Weighted Anderson clusters for the spin-1 Heisenberg chain with three-site exchange

Each site n ∈ ℤ has a spin Sₙ of length 1 (ħ = 1), and

H = Σₙ [Sₙ·Sₙ₊₁ − 0.25 {Sₙ·Sₙ₊₁, Sₙ₊₁·Sₙ₊₂}],

where braces are an anticommutator. Bound the ground-state energy per site, e, by sharing each coupling among its copies in a finite cluster, equally and then optimally.

Gaps come from the printed, rounded bounds.

If the translates of K add up to H, then e is at least K's lowest level. All bounds are verified and rounded outwards. On S₁S₂S₃, equal shares give

K = (1/2) (S₁·S₂ + S₂·S₃) − (1/4) {S₁·S₂, S₂·S₃}.

For total spin 1, with S₁ + S₂ of length 0, 1 or 2, the matrix is [[−1, 5√3/6, 0], [5√3/6, −1, √15/12], [0, √15/12, 1/2]]. The sectors of K begin at −1.5 for total spin 0 (1 multiplet), −(7 + √161)/8 ≈ −2.4611 for 1 (3), −0.25 for 2 (2) and 0.5 for 3 (1). So e ≥ −2.462.

On S₁…S₅, equal shares give

K = (1/4) (S₁·S₂ + S₂·S₃ + S₃·S₄ + S₄·S₅) − (1/12) ({S₁·S₂, S₂·S₃} + {S₂·S₃, S₃·S₄} + {S₃·S₄, S₄·S₅}).

The lowest sectors of K begin at −2.172 for total spin 0 (6 multiplets), −2.3402 for 1 (15), −1.608 for 2 (15) and −0.795 for 3 (10). So e ≥ −2.341.

The lowest multiplet has ⟨S₁·S₂⟩ = −1.47, ⟨S₂·S₃⟩ = −1.39, ⟨S₃·S₄⟩ = −1.39 and ⟨S₄·S₅⟩ = −1.47; ⟨{S₁·S₂, S₂·S₃}⟩ = 3.68, ⟨{S₂·S₃, S₃·S₄}⟩ = 3.54 and ⟨{S₃·S₄, S₄·S₅}⟩ = 3.68. To first order, moving part of a positive coupling to a copy with a higher mean, or of a negative coupling to a copy with a lower mean, raises the level, though the joint optimum need not follow this for every copy. Optimizing and rounding gives

K = 0.15 S₁·S₂ + 0.35 S₂·S₃ + 0.35 S₃·S₄ + 0.15 S₄·S₅ − 0.1 {S₁·S₂, S₂·S₃} − 0.05 {S₂·S₃, S₃·S₄} − 0.1 {S₃·S₄, S₄·S₅}.

The lowest sectors of K begin at −2.190 for total spin 0, −2.3344 for 1, −1.673 for 2 and −0.986 for 3. So e ≥ −2.335. This cluster's −2.334 in the table below uses the shares before rounding.

Matrix-product states of bond dimension χ give e ≤ −2.222 (χ = 2), −2.250 (χ = 4), −2.2813 (χ = 8) and −2.2815 (χ = 16 to 48). The table has each cluster's lower bound with equal shares, that level's total spin, and the bound with optimized shares. A gap is the distance to −2.2815 as a fraction of |e| ≈ 2.2815.

cluster | states | equal shares | total spin | gap | optimized | gap | time
S₁S₂S₃ | 27 | −2.462 | 1 | 7.9% | −2.462 | 7.9% | 0.01 s
S₁…S₄ | 81 | −2.472 | 0 | 8.3% | −2.462 | 7.9% | 0.03 s
S₁…S₅ | 243 | −2.341 | 1 | 2.6% | −2.334 | 2.3% | 0.06 s
S₁…S₆ | 729 | −2.355 | 0 | 3.2% | −2.334 | 2.3% | 0.4 s
S₁…S₇ | 2187 | −2.313 | 1 | 1.4% | −2.302 | 0.90% | 0.6 s
S₁…S₈ | 6561 | −2.320 | 0 | 1.7% | −2.302 | 0.90% | 6 s
S₁…S₉ | 19683 | −2.302 | 1 | 0.90% | −2.2908 | 0.41% | 6 s

So −2.2908 ≤ e ≤ −2.2815. The lower bound comes from the row S₁…S₉, by a separate certificate that is not printed. On S₁…S₇ optimizing gains 0.011. With the rest kept equal, reweighting Sₙ·Sₙ₊₁ alone recovers 90% of the unrounded gain; {Sₙ·Sₙ₊₁, Sₙ₊₁·Sₙ₊₂} alone, 72% (separate gains need not add up).

On S₁…S₉, the rounded shares below, listed from left to right, prove e ≥ −2.2911. This cluster's −2.2908 in the table above uses the shares before rounding. At the optimum, some state of the lowest level gives all copies of a term one mean. The means are uncertified.

term | copies' means at equal shares | new shares | common mean at the optimum | trial state
Sₙ·Sₙ₊₁ | −1.47, −1.39, −1.38, −1.39, −1.39, −1.38, −1.39, −1.47 | 0.05, 0.1, 0.16, 0.19, 0.19, 0.16, 0.1, 0.05 | −1.395 | −1.389
{Sₙ·Sₙ₊₁, Sₙ₊₁·Sₙ₊₂} | 3.69, 3.53, 3.53, 3.54, 3.53, 3.53, 3.69 | −0.01, −0.04, −0.05, −0.05, −0.05, −0.04, −0.01 | 3.581 | 3.572

Periodic rings have the uncertified energies per site −2.3009 for 8 sites (below [−2.2908, −2.2815]), −2.2676 for 9 (above) and −2.2896 for 10 (inside).

With coupling J on {Sₙ·Sₙ₊₁, Sₙ₊₁·Sₙ₊₂}, the cluster S₁…S₅ has these rounded best shares. The upper bounds use χ ≤ 16.

J | equal-share bound | shares of Sₙ·Sₙ₊₁ | {Sₙ·Sₙ₊₁, Sₙ₊₁·Sₙ₊₂} | e ≥ | e ≤
−0.125 | −1.890 | 0.15, 0.35, 0.35, 0.15 | −0.05, −0.025, −0.05 | −1.880 | −1.836
−0.375 | −2.797 | 0.14, 0.36, 0.36, 0.14 | −0.14, −0.095, −0.14 | −2.792 | −2.729
−0.5 | −3.256 | 0.1, 0.4, 0.4, 0.1 | −0.2, −0.1, −0.2 | −3.253 | −3.178
−0.75 | −4.177 | 0.12, 0.38, 0.38, 0.12 | −0.28, −0.19, −0.28 | −4.174 | −4.077